The mixture A₄B₂C in a three-dimensional trap, with Gaussian forces

Four bosons A of mass 1, two bosons B of mass 1 and one particle C of mass 4 move in ℝ³, each with p²/2m + ½mx² (ħ = ω = 1). A pair at distance r has V = −0.5 exp(−r²) for AA, V = −0.5 exp(−r²) for AB, V = −0.5 exp(−r²) for AC, V = −exp(−r²) for BB and V = −2 exp(−r²) for BC. E is the ground-state energy.

Bounds, including those on the pairs' levels, are rounded outwards (lower ones down, upper ones up). The gap and percentages come from the printed numbers.

The total mass is 4 + 2 + 4 = 10. Post's identity makes H − 3/2 a sum of pair terms ½wp² + ½kr² + V, with k = mm′/10 and w = (m + m′)²/(10mm′). Bazley's projection certifies their levels.
pair | number | k | w | √(wk) | first order | level ≥
AA | 6 | 1/10 | 2/5 | 0.2000 | 0.3000 − 0.0962 | 0.1794
AB | 8 | 1/10 | 2/5 | 0.2000 | 0.3000 − 0.0962 | 0.1794
AC | 4 | 2/5 | 5/8 | 0.5000 | 0.7500 − 0.1481 | 0.5889
BB | 1 | 1/10 | 2/5 | 0.2000 | 0.3000 − 0.1925 | 0.0071
BC | 2 | 2/5 | 5/8 | 0.5000 | 0.7500 − 0.5926 | −0.0418
So E ≥ 1.5 + 6 × 0.1794 + 8 × 0.1794 + 4 × 0.5889 + 0.0071 − 2 × 0.0418 = 6.2907.

The internal kinetic energy of A₄ and B₂ can be reshared, since any normalized mix of pᵢ − P/N, pⱼ − P′/N′ and two species' relative momentum is conjugate to r, with P and P′ their total momenta. A share s from N bosons of total mass M gives like pairs w = 4s/M, and n unlike pairs √w = Σ√(s(N − 1)²/Mn) + √((M + M′)²/10MM′n). A gives 0.44 (was 2/5) to AA, 0.24 (was 1/5) to AB and 0.32 (was 2/5) to AC; B gives 0.28 (was 2/5) to AB, 0.25 (was 1/5) to BB and 0.47 (was 2/5) to BC (0.37 s to optimize).
pair | w, rounded down | √(wk) | first order | level ≥
AA | 0.44 × 1 ≥ 0.44000 | 0.20976 | 0.3146 − 0.0917 | 0.2007
AB | [√(0.24 × 9/32) + √(0.28 × 1/16) + √(9/160)]² ≥ 0.39597 | 0.1990 | 0.2985 − 0.0967 | 0.1772
AC | [√(0.32 × 9/16) + √(1/10)]² ≥ 0.54832 | 0.4683 | 0.7025 − 0.1563 | 0.5320
BB | 0.25 × 2 ≥ 0.50000 | 0.2236 | 0.3354 − 0.1718 | 0.0813
BC | [√(0.47 × 1/4) + √(9/40)]² ≥ 0.66769 | 0.5168 | 0.7752 − 0.5764 | 0.0071
Now E ≥ 1.5 + 6 × 0.2007 + 8 × 0.1772 + 4 × 0.5320 + 0.0813 + 2 × 0.0071 = 6.3453.

From above take exp(−½Σar²), with a = 0.14 for AA, 0.15 for AB, 0.49 for AC, 0.2 for BB and 0.77 for BC. A pair has ⟨r²⟩ = (3/2)R and ⟨exp(−r²)⟩ = (1 + R)^(−3/2), where R is its resistance in a network of conductances a. Modes within A have stiffness 4 × 0.14 + 2 × 0.15 + 1 × 0.49 = 1.35 and within B have stiffness 4 × 0.15 + 2 × 0.2 + 1 × 0.77 = 1.77. Energies are rounded up.
pair | R | (3/4)a(1/m + 1/m′) | (3/4)kR | ⟨V⟩ | all such pairs
AA | 2/1.35 ≈ 1.4815 | 0.21000 | 0.11112 | −0.12790 | 1.15932
AB | (3/4)/1.35 + (1/2)/1.77 + 1/2.0624 ≈ 1.3229 | 0.22500 | 0.09922 | −0.14122 | 1.46400
AC | (3/4)/1.35 + 1/2.63445 ≈ 0.93514 | 0.45938 | 0.28055 | −0.18573 | 2.21680
BB | 2/1.77 ≈ 1.12994 | 0.30000 | 0.08475 | −0.32169 | 0.06306
BC | (1/2)/1.77 + 1/2.284304 ≈ 0.720256 | 0.72188 | 0.21608 | −0.88642 | 0.10308
With the centre of mass, E ≤ 6.5063.

So 6.3453 ≤ E ≤ 6.5063. The gap 0.1610 is 3.4% of the trial state's Σ|⟨V⟩| = 4.73, and resharing closed 25% of Post's. Gaussians of the unrounded widths overshoot the reshared levels by totals of 0.0316 for AA, 0.0423 for AB, 0.0103 for AC, 0.0136 for BB and 0.0357 for BC, leaving 0.0275 for the trial state's extra kinetic energy and rounding.

Changing only AB gives:
V for AB | A's share to AB | Post | reshared | upper
0.5 exp(−r²) | 0.076 | 7.870 | 8.135 | 8.500
−0.25 exp(−r²) | 0.18 | 6.823 | 6.907 | 7.054
−exp(−r²) | 0.35 | 4.912 | 5.067 | 5.306